Chiral XY chain in the potential 0.1(1 − cos 2x) + 0.1(1 − cos 3x)

An infinite classical chain has planar spins at angles xᵢ, and H = Σ [W(xᵢ₊₁ − xᵢ) + V(xᵢ)], with W(d) = 1 − cos(d − a) and V(x) = 0.1(1 − cos 2x) + 0.1(1 − cos 3x). Bound the least energy per site, E₀, over all configurations and mean twists, for a = 50°, 65°, 90°, 105°, 145° and 165°.

Bounds are rounded outwards (lower ones down, upper ones up). Gaps come from the printed bounds.

Give the link from x to y the energy W(y − x) + (V(x) + V(y))/2 + u(y) − u(x). For any bounded u the last two terms telescope, so the cheapest link bounds E₀ from below. The symmetry (x, y) → (−y, −x) allows an odd u, so take u = Σ bₘ sin mx, with m = 1 to n. A linear program chooses the bₘ, and interval arithmetic on a refined grid, with a bound on the curvature between its points, proves each minimum. By periodicity only |y − x − a| ≤ π matters.

For a = 50°, the trial state, from a search of periodic ones, takes x = 0°, 39°, 104.7°, 152.4°, 207.6°, 255.3°, 321° and repeats 360° further on, a mean step of 51.4°. It gives E₀ ≤ 0.18747, while states with mean steps of 60° and 72° lie 7.0% and 36% higher (such comparisons use unrounded energies, and omit rivals with periods over 7 sites, which can lie closer or slightly lower). With u = 0 a cheapest link runs from about −20° to 20°, and changes sin x by 0.68, which a chain cannot do on average. Percentages are relative to the upper bound.

n | bₘ | lower bound | gap
0 | – | 0.0884 | 53%
1 | 0.045 | 0.1176 | 37%
2 | 0.013, 0.052 | 0.1586 | 15%
3 | 0.0276, 0.0444, 0.0134 | 0.17918 | 4.4%
5 | not listed | 0.18369 | 2.0%
8 | not listed | 0.18727 | 0.11%

For a = 65°, the trial state has 11 relaxed values of x (not listed) and repeats 720° further on, a mean step of 65.5°. It gives E₀ ≤ 0.18815, while states with mean steps of 60° and 72° lie 0.73% and 1.2% higher. With u = 0 a cheapest link runs from about 146° to 214°, and changes sin x by −1.1. A step is skipped if the linear program's unrounded optimum gains under 0.1% on the step before.

n | bₘ | lower bound | gap
0 | – | 0.1431 | 24%
1 | – | gains under 0.1% | –
2 | 0.003, 0.018 | 0.1731 | 8.0%
3 | 0.0166, 0.0244, −0.0066 | 0.18256 | 3.0%
5 | not listed | 0.18493 | 1.7%
8 | not listed | 0.18744 | 0.38%

For a = 90°, the trial state takes x = 34.7°, 132°, 228°, 325.3° and repeats 360° further on, a mean step of 90°. It gives E₀ ≤ 0.18078, while states with mean steps of 102.9° and 120° lie 7.4% and 28% higher. With u = 0 a cheapest link runs from about 13° to 111°, and changes sin x by 0.71.

n | bₘ | lower bound | gap
0 | – | 0.1185 | 34%
1 | 0.005 | 0.1220 | 33%
2 | – | gains under 0.1% | –
3 | 0.015, 0.001, −0.050 | 0.17330 | 4.1%
5 | not listed | 0.17721 | 2.0%
8 | not listed | 0.18072 | 0.033%

For a = 105°, the trial state takes x = 0°, 122.7°, 237.3° and repeats 360° further on, a mean step of 120°. It gives E₀ ≤ 0.13132, while states with mean steps of 102.9° and 90° lie 29% and 63% higher. With u = 0 a cheapest link runs from about 8° to 119°, and changes sin x by 0.74.

n | bₘ | lower bound | gap
0 | – | 0.0882 | 33%
1 | 0.02 | 0.1014 | 23%
2 | 0.001, −0.014 | 0.1039 | 21%
3 | 0.00275, −0.02461, −0.08537 | 0.13130 | 0.015%

For a = 145°, the trial state takes x = −20.1°, 117.3°, 242.7°, 380.1°, 540° and repeats 720° further on, a mean step of 144°. It gives E₀ ≤ 0.16176, while states with mean steps of 154.3° and 120° lie 12% and 18% higher. With u = 0 a cheapest link runs from about −140° to 3°, and changes sin x by 0.70.

n | bₘ | lower bound | gap
0 | – | 0.0678 | 58%
1 | 0.05 | 0.0974 | 40%
2 | 0.003, −0.053 | 0.1118 | 31%
3 | −0.0142, −0.0610, 0.0581 | 0.15882 | 1.8%
5 | not listed | 0.16060 | 0.72%
8 | not listed | 0.16173 | 0.019%

For a = 165°, the trial state takes x = 0°, 180° and repeats 360° further on, a mean step of 180°. It gives E₀ ≤ 0.13408, while states with mean steps of 154.3° and 144° lie 38% and 69% higher. With u = 0 a cheapest link runs from about −155° to 6°, and changes sin x by 0.53.

n | bₘ | lower bound | gap
0 | – | 0.0867 | 35%
1 | 0.05 | 0.1030 | 23%
2 | −0.00393, −0.11970 | 0.13306 | 0.76%
3 | −0.008, −0.128, 0.003 | 0.13406 | 0.015%

The lower bounds took 9 s.